Pairing of 8 active electrons in levels of a ring: quasi-spin bounds

Above one frozen level, the model keeps four levels (m=±1, m=±2, m=±3, m=±4) at ε = 0, 3, 8, 15 (in model units), with room for Ω = 2, 2, 2, 2 time-reversed pairs. All 8 electrons are paired (seniority 0). With p_j pairs in level j, and S₊ = Σ S_j₊ creating a pair in any state,
H = 6 p₂ + 16 p₃ + 30 p₄ − G S₊S₋, G = 5.
Bound the lowest energy E in this sector.

Bounds are rounded outwards (lower ones down, upper ones up), and the terms that go into them to the safe side. Gaps come from the printed numbers, unless stated otherwise.

The levels are quasi-spins 1, 1, 1, 1, with S_j₊S_j₋ = p_j(Ω_j − p_j + 1). The Fermi sea p = (2, 2, 0, 0) gives E ≤ 12 − 5·(2·1 + 2·1) = −8. The total quasi-spin is ≤ 4, so its Casimir gives S₊S₋ ≤ 4·5 = 20 and E ≥ 12 − 5·20 = −88. The state φ that attains 20 fills each level to 1/2, and has energy (1/2)·104 − 100 ≤ −48.0.

Cauchy–Schwarz. With weights w = 0.25, 0.25, 0.25, 0.25 of sum 1, S₊S₋ ≤ Σ S_j₊S_j₋/w_j, so H ≥ Σ f_j(p_j) with convex f_j:
f₁ = −(5/0.25) p(3 − p), increments −40.0, 0
f₂ = 6 p − (5/0.25) p(3 − p), increments −34.0, 6.0
f₃ = 16 p − (5/0.25) p(3 − p), increments −24.0, 16.0
f₄ = 30 p − (5/0.25) p(3 − p), increments −10.0, 30.0
The 4 smallest increments end at −10.0 (next: 0) and give p = (1, 1, 1, 1), so E ≥ −40 − 34 − 24 − 10 ≥ −108.0.

Schur complement. The state φ draws 4 of 8 places without replacement, so its energy variance is (4·4/7)·[2384/8 − (104/8)²] ≤ 294.86. Orthogonal to φ the quasi-spin is ≤ 3, so S₊S₋ ≤ 3·4 and H ≥ 12 − 5·12 = −48. The lower root of (−48 − E)(−48 − E) = 294.86 gives E ≥ −65.2.

Two-level pieces. Write H as a sum of three pieces, each with one step of the spectrum and a share of G, so that E is at least the sum of their minima. With q pairs above level k, a piece is tridiagonal in q, for two quasi-spins that Perron–Frobenius makes maximal.
k | piece | quasi-spins | q | lowest ≥
1 | 6 q − 0.9 S₊S₋ | 1, 3 | 2 to 4 | −1.99
2 | 10 q − 2 S₊S₋ | 2, 2 | 0 to 4 | −23.60
3 | 14 q − 2.1 S₊S₋ | 3, 1 | 0 to 2 | −32.64
Piece 1 has diagonal (1.2, 5.4, 13.2) and off-diagonal −0.9·(√24, √24). Shifted by 1.99, its pivots are 3.19, 1.30, 0.19 > 0.
Piece 2 has diagonal (−8, −10, −4, 10, 32) and off-diagonal −2·(4, 6, 6, 4). Shifted by 23.60, its pivots are 15.6, 9.50, 4.44, 1.15, 0.095 > 0.
Piece 3 has diagonal (−25.2, −15.4, 2.8) and off-diagonal −2.1·(√24, √24). Shifted by 32.64, its pivots are 7.44, 3.01, 0.33 > 0.
Summing all three, E ≥ −58.23.

Barta. No off-diagonal element of H is positive, so E is at least the least local energy Hψ/ψ of any ψ > 0. With the amplitude Π x_j^p_j on each placement of the 4 pairs, Hψ/ψ = Σ 2ε_j p_j − G[4 + (Σ p_j/x_j)(Σ (Ω_j − p_j) x_j)]. For x = 1, 0.86, 0.65, 0.51, the five lowest of the 19 fillings p and the highest are
(2, 2, 0, 0): 12 − 5·(4 + 4.3256·2.32) ≥ −58.18
(0, 0, 2, 2): 92 − 5·(4 + 6.9985·3.72) ≥ −58.18
(0, 2, 2, 0): 44 − 5·(4 + 5.4026·3.02) ≥ −57.58
(2, 0, 2, 0): 32 − 5·(4 + 5.077·2.74) ≥ −57.56
(2, 1, 1, 0): 22 − 5·(4 + 4.7013·2.53) ≥ −57.48
(2, 0, 0, 2): 60 − 5·(4 + 5.9216·3.02) ≥ −49.42
So E ≥ −58.18.

The projected BCS state (S₁₊ + 0.86 S₂₊ + 0.66 S₃₊ + 0.47 S₄₊)⁴|0⟩/4! has a squared norm of about 7.18, the t⁴ coefficient of (1 + t)² (1 + 0.7396 t)² (1 + 0.4356 t)² (1 + 0.2209 t)². It has ⟨p⟩ ≈ 1.36, 1.20, 0.896, 0.545 and, from unrounded values, Σ 2ε_j⟨p_j⟩ ≤ 37.8935 and ⟨S₊S₋⟩ ≥ 18.61798, so E ≤ 37.8935 − 5·18.61798 ≤ −55.196. Barta's least and greatest local energies Hψ/ψ for a converged ψ > 0 (19 components, 10 ms) give −55.212 ≤ E ≤ −55.211, with ⟨p⟩ ≈ 1.36, 1.20, 0.897, 0.545. That upper bound is a gain of 47.211 on the sea, of which this projected state misses 0.032%.

The column G = 5 gives the gap from each lower bound above to −55.211, as a share of that gain. The other two use their own gains, and retuned, unrounded bounds.
method | G = 1.25 | G = 5 | G = 20 | time
Casimir | 675% | 69% | 14% | <1 ms
Cauchy–Schwarz | 306% | 112% | 85% | 9 ms
Schur | 590% | 21% | 0.20% | <1 ms
two-level pieces | 110% | 6.4% | 0.29% | 20 ms
Barta | 89% | 6.3% | 0.34% | 20 ms